Bounds on the charge gap of 1,8-naphthoquinodimethane in the Hubbard model

The molecule is C₁₂H₁₀, with the SMILES [CH2]c1cccc2cccc([CH2])c12. Its 12 carbons, numbered in that order, have one π orbital each, and the 13 bonds are 1–2–…–11, 2–12, 6–12 and 10–12. The Hamiltonian is H = −t Σ hᵢⱼ + U Σ nᵢ↑nᵢ↓, where hᵢⱼ = Σσ (c†ᵢσ cⱼσ + h.c.) hops along a bond. Here t = 1 and U = 4, so energies are in units of t.

E(N) is the lowest energy of this finite lattice model with N π electrons and any spin. We bound Δ = E(13) + E(11) − 2E(12), the model's ionization energy less its electron affinity.

Bounds are rounded outwards (lower ones down, upper ones up). Differences and percentages come from the printed numbers.

The Hückel levels are ±2.394, ±1.732, ±1.506, ±1 (twice) and 0 (twice), so 12 free electrons leave an open shell, with two in the two orbitals at 0. The graph is bipartite, so particle–hole symmetry gives E(13) = E(11) + 4.

energy | N = 11 | N = 12 | N = 13 | second difference
free electrons | −15.264 | −15.264 | −15.264 | 0.000
least interaction energy | 0 | 0 | 4 | 4
best determinant found (upper bounds) | −6.820 | −5.998 | −2.820 | 2.356
Lanczos vector (upper bounds) | −8.425 | −7.176 | −4.425 | 1.502

The Lanczos vectors have spins 1/2, 1 and 1/2. To prove Δ > 0, lower bounds on E(11) and E(13) must add up to more than 2×(−7.176) = −14.352. For each N we minimize ⟨H⟩ over moments for which ⟨A†B⟩ is a positive semidefinite matrix and ⟨A†(Σnᵢ − N)⟩ = 0, averaging over the symmetry (1↔11, 2↔10, 3↔9, 4↔8, 5↔7), and verify the dual solution in interval arithmetic. For N = 11 and 13 every multiplet has a member with total Sᶻ = ½, so that is fixed too. Rung 0 draws A and B from 1, cᵢσ, nᵢ, nᵢ↑nᵢ↓, cᵢ↑cᵢ↓ and the spins Sᵢ, and each later rung adds a family, all together with adjoints, spin-rotated images and i ↔ j.

rung | added | most moments | seconds | E(11) ≥ | E(12) ≥ | E(13) ≥ | Δ ≥ | Δ ≤
0 | – | 474 | 0.9 | −15.265 | −15.265 | −11.265 | −12.178 | 17.680
1 | nᵢ↓cᵢ↑ on the 12 atoms | 680 | 1.4 | −9.824 | −8.462 | −5.824 | −1.296 | 4.074
2 | Sᶻᵢcⱼ↑ + S⁻ᵢcⱼ↓ on the 13 bonds | 1534 | 7.7 | −9.174 | −7.779 | −5.174 | 0.004 | 2.708
3 | Sᶻᵢcₖ↑ + S⁻ᵢcₖ↓ on the 18 pairs i, k two bonds apart | 3728 | 65 | −8.984 | −7.553 | −4.984 | 0.384 | 2.256

Rung 2 is the first to prove Δ > 0. By the last, 12 electrons are favoured over both 11 and 13 for every chemical potential between −7.176 + 8.984 = 1.808 and −4.984 + 7.176 = 2.192. Rung 3 shows that the determinants' 2.356 is too high. The last brackets on the three energies are 0.559, 0.377 and 0.559 wide, which makes that on Δ 1.872 wide, or 125% of the trial states' |Δ|.

Rung 2 gives these bounds when it is told less about the sector.

rung 2 with | E(11) ≥ | E(12) ≥ | E(13) ≥ | Δ ≥ | Δ ≤
no condition on Sᶻ | −9.233 | −7.779 | −5.233 | −0.114 | 2.708
only ⟨Σnᵢ⟩ = N | −9.233 | −7.779 | −5.233 | −0.114 | 2.708

These are some of the last rung's uncertified moments, with the symmetry-averaged trial states' in brackets.

moment | N = 11 | N = 12 | N = 13
⟨n₁⟩ | 0.935 (0.938) | 1.000 (1.000) | 1.065 (1.062)
⟨n₂⟩ | 0.907 (0.927) | 1.000 (1.000) | 1.093 (1.073)
⟨n₃⟩ | 0.915 (0.900) | 1.000 (1.000) | 1.085 (1.100)
⟨n₄⟩ | 0.926 (0.933) | 1.000 (1.000) | 1.074 (1.067)
⟨n₅⟩ | 0.909 (0.879) | 1.000 (1.000) | 1.091 (1.121)
⟨n₆⟩ | 0.910 (0.913) | 1.000 (1.000) | 1.090 (1.087)
⟨n₁₂⟩ | 0.907 (0.933) | 1.000 (1.000) | 1.093 (1.067)
Σ⟨nᵢ↑nᵢ↓⟩ | 0.893 (1.037) | 1.211 (1.254) | 1.893 (2.037)

For other values of U rung 2 gives:

U | E(11) | E(12) | E(13) | Δ ≥ | trial Δ | Δ ≤
1 | [−13.122, −12.993] | [−12.779, −12.643] | [−12.122, −11.993] | 0.042 | 0.300 | 0.572
2 | [−11.451, −11.116] | [−10.716, −10.424] | [−9.451, −9.116] | −0.054 | 0.616 | 1.200
8 | [−6.905, −5.819] | [−4.738, −4.071] | [1.095, 2.181] | 2.332 | 4.504 | 5.838
16 | [−5.231, −4.149] | [−2.542, −2.116] | [10.769, 11.851] | 9.770 | 11.934 | 12.786